Local energies of the spin-½ XYZ chain with a field along x

Each site n ∈ ℤ has a spin Sₙ of length ½ (ħ = 1), and

H = Σₙ [−SˣₙSˣₙ₊₁ − 0.5 SʸₙSʸₙ₊₁ − 2 SᶻₙSᶻₙ₊₁ − 1.5 Sˣₙ].

Bound the ground-state energy per site, e, by Barta's inequality with Jastrow functions.

Bounds are rounded outwards (lower ones down, upper ones and ⟨H⟩ up). Gaps come from the printed bounds.

No off-diagonal element in the z basis is positive. The ground state is then nonnegative, so for any ψ > 0, e is an average of the local energy Hψ/ψ per site over configurations, and at least its minimum.

For ψ = 1 the local energy is −1.375 on the repeated pattern ↑, −0.625 on ↑↓, −0.875 on ↑↑↓ and −1 on ↑↑↑↓, and a search of all patterns finds nothing lower than −1.375.

For ψ = Πₙ u^(2 SᶻₙSᶻₙ₊₁), lowering Sᶻₙ and lowering Sᶻₙ₊₁ multiplies ψ by u^(−2Sᶻₙ₋₁ − 2Sᶻₙ₊₂); lowering Sᶻₙ and raising Sᶻₙ₊₁, by u^(−2Sᶻₙ₋₁ + 2Sᶻₙ₊₂); lowering Sᶻₙ, by u^(−2Sᶻₙ₋₁ − 2Sᶻₙ₊₁) (with the values before the move).

pattern | local energy | at u = 6/5
↑ | −0.5 − 0.875u⁻² | −1.1076
↑↓ | 0.5 − 1.125u² | −1.1200
↑↑↓ | −7/12 − (7/24)u² | −1.0033
↑↑↑↓ | −0.625 − 0.1875(u⁻² + u²) | −1.0252

Each piece of the local energy depends on at most four consecutive spins, so a configuration is a path through overlapping words, and the lowest is a cycle. The table shows a few, including the lowest from a search of them all, the pattern ↑↓, so e ≥ −1.12.

A matrix-product state of bond dimension 8 gives e ≤ −1.03727. Each row below optimizes one factor for every product of z components of its type and of even degree. The factors printed above were simplified, so a row of the same type can do better. A gap is the distance to −1.03727 as a fraction of |e| ≈ 1.03727.

products | factors | e ≥ | gap | some lowest patterns | ⟨H⟩ in ψ | time
pairs, distance ≤ 1 | 1 | −1.112 | 7.2% | ↑, ↑↓ | −1.0357 | 0.01 s
pairs, distance ≤ 2 | 2 | −1.053 | 1.5% | ↑, ↑↑↓, ↑↑↓↑↓↓↑↓ | −1.03719 | 0.01 s
pairs, distance ≤ 3 | 3 | −1.0465 | 0.89% | ↑, ↑↓, ↑↑↓↓ | −1.03723 | 0.02 s
pairs, distance ≤ 4 | 4 | −1.0415 | 0.41% | ↑, ↑↑↓↓, ↑↑↑↓↓ | −1.03726 | 0.02 s
pairs, distance ≤ 5 | 5 | −1.0408 | 0.34% | ↑, ↑↓, ↑↑↑↑↓↓ | −1.03726 | 0.07 s
pairs, distance ≤ 6 | 6 | −1.0403 | 0.29% | ↑, ↑↑↓↓, ↑↑↑↑↑↓↓ | not computed | 0.2 s
degree ≤ 4, distance ≤ 5 | 15 | −1.03775 | 0.046% | ↑, ↑↑↓, ↑↓↓ | −1.03727 | 0.2 s
degree ≤ 4, distance ≤ 6 | 26 | −1.03749 | 0.021% | ↑, ↑↑↓, ↑↓↓ | not computed | 1 s

So local energies and that state give −1.03749 ≤ e ≤ −1.03727. The lower bound comes from the optimized factors of the row “degree ≤ 4, distance ≤ 6”, by a separate certificate that is not printed. For comparison, locally translation-invariant density matrices on six spins give e ≥ −1.03765 (0.1 s), a gap of 0.00038, which is 1.7 times wider than the 0.00022 of local energies.